Energy bounds for the spin-½ Heisenberg chain with bonds from the substitution A → ABBB, B → AA

An infinite chain has spins Sₙ of length ½ (ħ = 1). A bond of type A adds Sₙ·Sₙ₊₁ to H, and one of type B adds −2 Sₙ·Sₙ₊₁. The letters are those of the infinite word that A → ABBB, B → AA generates. Bound the ground-state energy per site, e.

Bounds are rounded outwards (lower ones down, upper ones up). Gaps come from the printed bounds.

The word begins ABBBAAAAAAABBBABBBABBBAB. The letter counts transform by [[1, 2], [3, 0]], with leading eigenvalue 3, so A and B have frequencies 1/2 and 1/2. Counting longer words in the substituted ones gives theirs likewise. Share each term equally among the windows of three spins that hold it. H is the sum of the windows' operators, so e is at least the mean of their lowest levels.

bonds | frequency | operator | lowest level
AA | 1/3 | 0.5 S₁·S₂ + 0.5 S₂·S₃ | −0.5
AB | 1/6 | 0.5 S₁·S₂ − S₂·S₃ | (1 − 2√7)/8 ≈ −0.5364
BA | 1/6 | −S₁·S₂ + 0.5 S₂·S₃ | (1 − 2√7)/8 ≈ −0.5364
BB | 1/3 | −S₁·S₂ − S₂·S₃ | −0.5

So e ≥ −0.5122.

On four spins equal shares give −0.5148. Shares may depend on the word, if they still add up along the chain. These optimized and rounded ones do better:

bonds | frequency | operator | lowest level
AAA | 5/18 | 0.25 S₁·S₂ + 0.5 S₂·S₃ + 0.25 S₃·S₄ | −0.5
AAB | 1/18 | 0.25 S₁·S₂ + 0.75 S₂·S₃ − 1.75 S₃·S₄ | −0.9048
ABB | 1/6 | −0.25 S₂·S₃ | −0.0625
BAA | 1/18 | −1.75 S₁·S₂ + 0.75 S₂·S₃ + 0.25 S₃·S₄ | −0.9048
BAB | 1/9 | −1.75 S₁·S₂ + S₂·S₃ − 1.75 S₃·S₄ | (5 − 2√67)/8 ≈ −1.4213
BBA | 1/6 | −0.25 S₂·S₃ | −0.0625
BBB | 1/6 | −2 S₂·S₃ | −0.5

So e ≥ −0.5016.

On five spins equal shares give −0.4958. These optimized and rounded ones do better:

bonds | frequency | operator | lowest level
AAAA | 2/9 | 0.15 S₁·S₂ + 0.35 S₂·S₃ + 0.35 S₃·S₄ + 0.15 S₄·S₅ | −0.4676
AAAB | 1/18 | 0.15 S₁·S₂ + 0.35 S₂·S₃ + 0.5 S₃·S₄ − S₄·S₅ | −0.7103
AABB | 1/18 | 0.15 S₁·S₂ + 0.35 S₂·S₃ − S₃·S₄ − S₄·S₅ | −0.7175
ABBB | 1/6 | 0 | 0
BAAA | 1/18 | −S₁·S₂ + 0.5 S₂·S₃ + 0.35 S₃·S₄ + 0.15 S₄·S₅ | −0.7103
BABB | 1/9 | −0.75 S₁·S₂ + 0.5 S₂·S₃ − 1.25 S₃·S₄ − S₄·S₅ | −0.9961
BBAA | 1/18 | −S₁·S₂ − S₂·S₃ + 0.35 S₃·S₄ + 0.15 S₄·S₅ | −0.7175
BBAB | 1/9 | −S₁·S₂ − 1.25 S₂·S₃ + 0.5 S₃·S₄ − 0.75 S₄·S₅ | −0.9961
BBBA | 1/6 | 0 | 0

So e ≥ −0.4840.

From above, cut the chain into blocks in symmetrized ground states, so that cut bonds average to zero. For example, open blocks have ground energies −0.750 for A, −0.500 for B, −1.616 for AAA, −1.432 for AAB, −1.545 for ABB, −1.541 for BAB and −1.500 for BBB. Optimized cuts give e ≤ −0.333 for blocks of up to 2 spins, −0.392 for 4, −0.421 for 6, −0.433 for 8, −0.442 for 10, −0.445 for 12 and −0.447 for 14. With up to six, the main blocks are ABBBA (56% of the spins), AAA (22%) and BBABB (22%). After 6 substitutions A and B become blocks of 862 and 596 spins that tile the chain with the frequencies of A and B. On them, matrix-product states of bond dimension 16 have energies of at most −402.07 and −281.54, so the mean energy over the mean length gives e ≤ −0.4688.

In the optimized lower bounds below, each window may pass to the next any operator on their common spins, which can beat the shares printed above. A gap is the distance to −0.4688, as a fraction of |e| ≈ 0.4688.

spins | words | equal shares | gap | optimized | gap | time
3 | 4 | −0.5122 | 9.3% | −0.5122 | 9.3% | 0.1 s
4 | 7 | −0.5148 | 9.8% | −0.501 | 6.9% | 0.3 s
5 | 9 | −0.4958 | 5.8% | −0.483 | 3.0% | 0.6 s
6 | 11 | −0.495 | 5.6% | −0.480 | 2.4% | 1 s
7 | 13 | −0.490 | 4.5% | −0.4762 | 1.6% | 2 s
8 | 16 | −0.488 | 4.1% | −0.4749 | 1.3% | 8 s

Hence −0.4749 ≤ e ≤ −0.4688. The lower bound comes from the optimized windows of eight spins in this table, by a separate certificate that is not printed.